A moment bootstrap for the attractive Hubbard model on the hyperhoneycomb lattice at n = 1

Spin-½ electrons move on an infinite three-dimensional lattice with sites A, B, C and D in each cell. Each cell's bonds, with the far end's cell offset in brackets, are of two types:
  α (zigzag chains): A–B, C–D, B–A(1,0,0), D–C(0,1,0), with t = 1
  β (between chains): B–C, D–A(0,0,1), with t = 0.5
Each site has three bonds.

  H = −Σ_bonds t T_ij + Σ_sites (U/2) q_i²,

with T_ij = Σ_σ (c†_iσ c_jσ + h.c.) and q_i = n_i − 1. Here U = −1. There is n = 1 electron per site, and e is the ground-state energy per site. Which families of operators raise the lower bound on e most?

Bounds on e are rounded outwards (lower ones down, upper ones up). Gaps and percentages come from the rounded bounds.

For any operators O_a, the matrix ⟨O_a† O_b⟩ is positive semidefinite. The expectation values (moments) of a ground state averaged over the symmetries of H, particle–hole included, obey this. So the least energy of all symmetric moments that do, and that have the given density, is a lower bound, which a sum of squares certifies. Sites are named by position, so B100 is site B of cell (1,0,0). The equation of motion
  [c↑(A101), H] = −[c↑(B001) + c↑(B101)] − 0.5 c↑(D100) − (n↓(A101) − ½) c↑(A101)
suggests which O to try.

Positive density matrices on single bonds, kept throughout, give e ≥ −2.76247. At that optimum the amplitudes g = ⟨c†_i↑ c_j↑⟩ around a site have Σg² = 3 × 0.4975² ≈ 0.743, above Pauli's limit ⟨n↑⟩(1 − ⟨n↑⟩) = 0.500 × 0.500 ≈ 0.250. Operators are taken from windows: those of radius 0 to 3, counted in bonds, around the sites B000 C000 hold 2, 6, 14 and 30 sites. Taking as O every c_i and c†_i in the largest window gives −1.82388. That optimum has Σg² = 2 × 0.3057² + 0.1533² ≈ 0.210. The site is empty, spin up, spin down or doubly occupied with probabilities 0.448, 0.052, 0.052 and 0.448, for which Cauchy–Schwarz allows 0.052(√0.448 + √0.448)² ≈ 0.093, so no state has these moments. Adding b_iσ = (2n_i,−σ − 1)c_iσ gives −1.65369. With windows of radius 0, 1, 2 and 3 this bound is −2.76247, −1.77070, −1.69420 and −1.65369.

Upper bounds come from trial states. Uncorrelated sites, filled at random so as to minimize just the on-site terms, have energy −0.5. A Hartree–Fock state with no appreciable local spins and about equal densities on all sites gives e ≤ −1.58671. Separate rods holding 7/9 of the bonds, in matrix-product states of bond dimension 50, give e ≤ −1.41010. A gap is the distance from a lower bound to −1.58671, relative to the energy −0.5 + 1.58671 = 1.08671 gained over the uncorrelated sites.

Each round now tries every remaining family and keeps the best. One-site operators fill the window of radius 3, and the others that of radius 2, which has 13 bonds. Here a pair i, j is a bond; a triple i, j, k is any three connected sites; l is two bonds from i; S is the spin. Adjoints and all spin components are included. The 4-site ρ is the density matrix of the sites A000 B000 C000 A100. A ground state also has ⟨[H, O]⟩ = 0, which is tried for number-conserving O of low degree whose equation needs no new moments. Trials above a size limit were skipped. Each entry is the rise of the rounded lower bound, in percent of the distance 0.06698 from −1.65369 to the upper bound, and 0 stands for anything under 0.05.
family | new moments at first | round 1 | round 2 | round 3 | round 4 | round 5
{n_i, n_i², S_i, c†_i c_j} | 201 | 0 | 0 | 1.2 | 0 | 0
{c_i c_i, c_i c_j} | 65 | 0 | 0 | 1.0 | 0 | 0
q_i c_j | 98 | 2.8 | 2.1 | 3.8 | kept | kept
S_i c_j | 120 | 4.3 | kept | kept | kept | kept
c†_i c_j c_j | 97 | 1.1 | 1.1 | 2.3 | not tried | not tried
S_i S_j | 40 | 0 | 0 | 0 | 0 | 0
{c†_i b_j, b†_i b_j} | 227 | 0 | 0 | 0 | 0 | 0
S_i b_j | 120 | 4.0 | 3.0 | 1.0 | not tried | not tried
c†_i c_j c_k | 702 | 1.1 | 4.0 | kept | kept | kept
c†_i c_l | 105 | 0 | 0 | 0 | 0 | 0
c_i c_l | 57 | 0 | 0 | 0.2 | 0 | 0
S_i S_l | 77 | 0 | 0 | 0 | 0 | 0
4-site ρ | 256 | 1.3 | 1.9 | 2.5 | 0.1 | 0.1
⟨[H, O]⟩ = 0 | 0 | 0 | 0 | 1.4 | 0.1 | kept
Once S_i c_j is in, the gain from c†_i c_j c_k grows from 1.1% to 4.0%. Most of what 4-site ρ offered in round 3 is also supplied by q_i c_j.

In the ladder each row adds to those above it. The last columns are some uncertified means at one optimum. Sums and limits use their unrounded values.
added | moments | largest matrix | seconds for this solve alone | lower bound | gap | q_i² | T_ij on α | T_ij on β | S_i·S_j on α | S_i·S_j on β | Σg² | its Cauchy–Schwarz limit
bonds only | 13 | 4 | <0.1 | −2.76247 | 108% | 0.550 | 1.990 | 1.990 | −0.338 | −0.338 | 0.743 | 0.248
c_i | 33 | 30 | <0.1 | −1.82388 | 22% | 0.896 | 1.223 | 0.613 | −0.078 | −0.039 | 0.210 | 0.093
b_i | 81 | 60 | <0.1 | −1.65369 | 6.2% | 0.606 | 1.214 | 0.546 | −0.200 | −0.113 | 0.203 | 0.239
S_i c_j | 201 | 86 | 0.1 | −1.65084 | 5.9% | 0.595 | 1.217 | 0.546 | −0.111 | −0.020 | 0.204 | 0.241
c†_i c_j c_k | 1103 | 194 | 4 | −1.64817 | 5.7% | 0.585 | 1.218 | 0.551 | −0.115 | −0.022 | 0.204 | 0.243
q_i c_j | 1357 | 220 | 5 | −1.64564 | 5.4% | 0.575 | 1.221 | 0.549 | −0.118 | −0.024 | 0.205 | 0.244
⟨[H, O]⟩ = 0 | 1357 | 220 | 6 | −1.64554 | 5.4% | 0.576 | 1.221 | 0.549 | −0.118 | −0.024 | 0.205 | 0.244
4-site ρ | 1565 | 220 | 6 | −1.64544 | 5.4% | 0.572 | 1.222 | 0.549 | −0.119 | −0.024 | 0.205 | 0.245
A spin with three neighbours has Σ_j S_i·S_j ≥ −1.25. In the row 'b_i', a site holds a spin with probability 0.394, which allows −0.493, yet the sum is −0.513. The later rows respect this to 0.01.

From the bound −1.64544 after round 5, leaving out c_i costs 0.07269; b_i costs 0.01349; c†_i c_j c_k costs 0.00348; S_i c_j costs 0.00340; q_i c_j costs 0.00072; ⟨[H, O]⟩ = 0 costs 0.00012; 4-site ρ costs 0.00010.

The gap 0.05873 of the best bound splits among the terms of H by the difference of their uncertified means:
term | coefficient per site | mean in the bound | in the best trial state | part of the gap
q_i² | −0.5 | 0.5724 | 0.5000 | 0.0362
T_ij on α bonds | −1 | 1.2220 | 1.2026 | 0.0194
T_ij on β bonds | −0.25 | 0.5489 | 0.5367 | 0.0031

Result: −1.64544 ≤ e ≤ −1.58671, a gap of 5.4%.